A spin glass with local fields on the square lattice, repeating every 36 sites

The infinite square lattice consists of the integer points (x, y), with metric R² = x² + y². Spins σ = ±1 have H = −Σ J σσ′ − Σ η σ, with bonds on the pairs at R² = 1. The couplings have periods (6,0) and (0,6). Counting x from 0 along each row, the rows y = 0 to 5 of a cell are abcdef, ghijkl, mnopqr, stuvwx, yzABCD, FGKLMN. Two letters name a bond, which may cross into the next cell. Unless listed, J = 1 and η = 0.

Sample 1: J = −1 on ms, nt, qw, sy, zG, CM; η = −1 on l, r, u, w, D; η = 1 on e, f, n, N; η = 2 on y.
Sample 2: J = −1 on bh, kl, xD, BL, CM, FN; η = −1 on d, w; η = 1 on c, o, F; η = −2 on x; η = 2 on r.
Sample 3: J = −1 on cd, de, gm, pv, rx, tu, AK, MN; η = −1 on o, q, w, x; η = 1 on b, e, i; η = −2 on l, p, t, v, z, A; η = 2 on d, j, m, s, D.
Sample 4: J = −1 on de, hi, st, yF, GK; η = −1 on k, p; η = 1 on b, i, j, z, D; η = −2 on c, m, o, t, y; η = 2 on n, s, w.

Bound each sample's ground-state energy per cell, E₀, over all configurations of the infinite lattice.

Per cell, E = −S + 2W, where S is the sum of the strengths |J| and |η|, and W is that sum over the broken (positive) terms. A loop with a negative product of J, or a path [a…b] with a negative product of J and its two end fields, must break one of these terms. If such loops and paths are weighted so that those through each term add to at most its strength, their total weight is at most W. Those tried here repeat no letter, paths have at most 6 terms, and loops must close in the infinite lattice.

Sample 1 has S = 83. Its shortest candidates have 3 terms ([DN], [fl], [yD]), and the best weights give W ≥ 2. Breaking fl, D in every cell (a single letter is a field) would pay for these, but gives mrxs no break. Allowing up to 4, 5 terms (21, 46 candidates) gives 9, 10.
The certificate puts weight 1 on [fl], [yD], mrxs, pqwv, stzy, zAKG, BCML, [nou], [ekqr], [wxDN]. So E₀ ≥ −83 + 2·10 = −63.
Setting σ = −1 only on s, t, u, v, w, x, z, A, B, C, D breaks ou, pv, rx, yz, yD, AK, BL, DN, l, r, so W = 10 and E₀ = −63. The shortest loops and paths proved 20% of W.

Sample 2 has S = 81. Its shortest candidates have 3 terms ([cd], [rx]), and the best weights give W ≥ 2. Breaking cd, rx in every cell would pay for these, but gives abhg no break. Allowing up to 4, 5 terms (14, 27 candidates) gives 9, 10.
The certificate puts weight 1 on [cd], [rx], afNF, bcih, eflk, sxDy, ABLK, CDNM, [opvw], [rqwx]. So E₀ ≥ −81 + 2·10 = −61.
Setting σ = +1 on the whole cell breaks bh, kl, xD, BL, CM, FN, d, w, x, so W = 10 and E₀ = −61. The shortest loops and paths proved 20% of W.

Sample 3 has S = 101. Its shortest candidates have 3 terms ([de], [io], [jp], [pv], [st], [sx], [xD]), and the best weights give W ≥ 6. Breaking de, io, jp, pv, st, x in every cell would pay for these, but gives cdji no break. Allowing up to 4, 5, 6 terms (58, 155, 382 candidates) gives 17, 18, 19.
The certificate puts weight 1 on [de], [io], [jp], [pv], [st], cdji, efNM, ghnm, qrxw, tuAz, [jkq], [lrm], [msx], [syz], [wCD], [bagl], [dLBv], ABCMLK, [zGFyD]. So E₀ ≥ −101 + 2·19 = −63.
Setting σ = +1 only on d, j breaks dL, gm, ij, jk, jp, pv, rx, tu, AK, MN, b, e, i, m, s, D, so W = 19 and E₀ = −63. The shortest loops and paths proved 32% of W. A ground state can break terms with spare strength only at zero density, and here these are af, aF, bc, bh, bG, cK, ek, fl, hi, kl, no, nt, op, ou, pq, uv, vw, xD, DN, FN, GK, t, A.

Sample 4 has S = 95. Its shortest candidates have 3 terms ([bc], [ci], [io], [jk], [jp], [mn], [ms], [no], [nt], [sy], [tz], [yD], [yz]), and the best weights give W ≥ 9. Breaking bc, ms, sy, yD, i, j, n, z in every cell would pay for these, but gives dekj no break. Allowing up to 4, 5, 6 terms (40, 94, 267 candidates) gives 14, 14, 16.
The certificate puts weight 1 on deML, yDNF, zAKG, [cdj], [opqw], [tuvw], [pvBCD]; 1/2 on [bc], [ci], [io], [ms], [mn], [nt], [no], [sy], [tz], [yz], bcih, hion, mnts, stzy, [mghn], [mrxs], [baflk], [kqrxs]. So E₀ ≥ −95 + 2·16 = −63.
Setting σ = +1 only on s breaks de, hi, ms, sx, sy, yF, GK, b, i, j, n, w, z, D, so W = 16 and E₀ = −63. The shortest loops and paths proved 56% of W.

All this took 0.6 s, with the cell's loops and paths already listed.